A ground-state bootstrap for a spin-½ chain with XIZ, ZIX, XZ and ZX terms

Each site n ∈ ℤ has a spin ½, with Pauli matrices Xₙ, Yₙ, Zₙ, and

H = Σₙ [XₙZₙ₊₂ + ZₙXₙ₊₂ − 0.75 (XₙZₙ₊₁ + ZₙXₙ₊₁)].

Without a trial state, bound ⟨XₙZₙ₊₁⟩ and the energy per site, e, in every translation-invariant ground state.

Bounds are rounded outwards (lower ones down, upper ones up). Widths and percentages come from the printed bounds.

A ground state is stationary and no local operator A can lower its energy, so ⟨[H, A]⟩ = 0 and ⟨A†[H, A]⟩ ≥ 0. Here

[H, Xₙ] = 2i(−0.75Xₙ₋₁Yₙ − 0.75YₙXₙ₊₁ + Xₙ₋₂Yₙ + YₙXₙ₊₂),
[H, Yₙ] = 2i(0.75Xₙ₋₁Xₙ − 0.75Zₙ₋₁Zₙ + 0.75XₙXₙ₊₁ − 0.75ZₙZₙ₊₁ − Xₙ₋₂Xₙ + Zₙ₋₂Zₙ − XₙXₙ₊₂ + ZₙZₙ₊₂),
[H, Zₙ] = 2i(0.75Zₙ₋₁Yₙ + 0.75YₙZₙ₊₁ − Zₙ₋₂Yₙ − YₙZₙ₊₂).

A semidefinite program over locally translation-invariant density matrices on four spins gives only ⟨XₙZₙ₊₁⟩ ≥ −0.708. Each line adds one equation, or the real part of one inequality, rescaled and with its strings translated to the origin. It was picked for its gain and brevity, from up to 12 violated ones tried at that step. Its value at the previous optimum and the program's new bound follow. Any last steps that gained almost nothing are left out.
- A = Y₁ + Y₂ + iZ₁Z₂: ⟨6X₁Z₂ − 3Y₁Y₂ + 6Z₁X₂ + 4Z₁Z₂ − 6X₁Z₃ − 6Z₁X₃ − 3Z₁Z₃ + 4Z₁Z₄⟩ ≥ 3 (was −4.24), and still ⟨XₙZₙ₊₁⟩ ≥ −0.708.
- A = Y₁ − Y₂ + 2iX₁Z₂: ⟨15X₁Z₂ − 13Z₁X₂ − 12X₁Z₃ − 24Z₁X₃ − 16X₁Z₄⟩ ≥ 0 (was −31.10), and now ⟨XₙZₙ₊₁⟩ ≥ −0.630.
- A = X₂ + iX₁Y₂ − iY₁Z₂: ⟨21X₁Z₂ + 6Y₁Y₂ + 3Z₁X₂ − 8Z₁Z₂ − 28X₁Z₃ − 28Z₁X₃ + 6Z₁Z₃ − 8Z₁Z₄⟩ ≥ 6 (was −3.71), and now ⟨XₙZₙ₊₁⟩ ≥ −0.598.

Starting afresh from ⟨XₙZₙ₊₁⟩ ≤ 0.708:
- A = Y₁ − Y₂ − 2iZ₁X₂: ⟨13X₁Z₂ − 15Z₁X₂ + 24X₁Z₃ + 12Z₁X₃ + 16Z₁X₄⟩ ≤ 0 (was 9.19), and still ⟨XₙZₙ₊₁⟩ ≤ 0.708.
- A = 2X₁ + Z₂ + 2iY₁X₂: ⟨32X₁X₂ + 15X₁Z₂ + 12Y₁Y₂ + 51Z₁X₂ − 24X₁X₃ − 68X₁Z₃ − 68Z₁X₃ + 32X₁X₄⟩ ≥ 24 (was 12.42), and still ⟨XₙZₙ₊₁⟩ ≤ 0.708.
- A = 2Z₂ − iY₁Z₂ − 2iZ₁Y₂: ⟨17X₁Z₂ + 35Z₁X₂ + 20Z₁Z₂ − 16X₁X₃ − 64X₁Z₃ − 64Z₁X₃ − 8Z₁Z₃ − 16X₁Z₄ − 16Z₁X₄ + 32Z₁Z₄⟩ ≥ 24 (was 17.38), and now ⟨XₙZₙ₊₁⟩ ≤ 0.704.

Starting afresh from e ≤ 2.264:
- A = X₁ − 2iX₁Y₂ + 2iY₁X₂: ⟨28X₁X₂ + 83X₁Z₂ + 83Z₁X₂ − 28X₁X₃ − 124X₁Z₃ − 124Z₁X₃ + 16Z₁Z₃ + 16X₁X₄ + 32X₁Z₄ + 32Z₁X₄⟩ ≥ 12 (was −309.49), and now e ≤ 0.461.
- A = X₁X₂ − Y₁Y₂ + 2Z₁Z₂: ⟨19X₁Z₃ + 19Z₁X₃ + 12X₁Z₄ + 12Z₁X₄⟩ ≤ 0 (was 26.64), and now e ≤ 0.240.
- A = 2Y₁ + 2Y₂ + iZ₁Z₂: ⟨39X₁Z₂ − 12Y₁Y₂ + 39Z₁X₂ + 16Z₁Z₂ − 36X₁Z₃ − 36Z₁X₃ − 12Z₁Z₃ + 16Z₁Z₄⟩ ≥ 12 (was −17.84), and now e ≤ 0.152.

The state may be averaged over complex conjugation and over the Pauli strings that commute with H, which settles many equations. With the remaining ones that fit the window (for single strings A within it), and the inequalities of all A on k adjacent spins, the bounds are as follows. Widths are those of e, relative to the estimate |e| ≈ 1.88352 from the trial state below.

spins | k | equations | ⟨XₙZₙ₊₁⟩ | e | width / |e| | time
3 | 1 | 1 | −0.649 to 0.708 | −2.264 to 0.001 | 120% | 0.05 s
4 | 2 | 1 | −0.558 to 0.670 | −2.264 to −0.253 | 107% | 0.1 s
5 | 3 | 14 | −0.172 to 0.565 | −1.917 to −0.744 | 62% | 0.6 s
6 | 3 | 42 | −0.113 to 0.552 | −1.9025 to −0.751 | 61% | 6 s

A matrix-product state of bond dimension 32 has ⟨XₙZₙ₊₁⟩ = 0.4988 and proves e ≤ −1.88352. On six spins:

conditions | ⟨XₙZₙ₊₁⟩
equations only | −0.667 to 0.667
equations, k = 1 | −0.548 to 0.667
equations, k = 2 | −0.378 to 0.587
equations, k = 3 | −0.113 to 0.552
e ≤ −1.88352 only | 0.413 to 0.547
equations, k = 3, e ≤ −1.88352 | 0.452 to 0.525

The interval from commutators, of width 0.665, is 5.0 times wider than the one from the trial energy, of width 0.134. On six spins positivity alone gives e ≥ −1.9052, and commutators raise that to −1.9025, closing about 12% of its gap to −1.88352. Without a trial state, the best bounds are −0.113 ≤ ⟨XₙZₙ₊₁⟩ ≤ 0.552 and −1.9025 ≤ e ≤ −0.751. They come from the first table's row for six spins. The programs' certificates are not printed.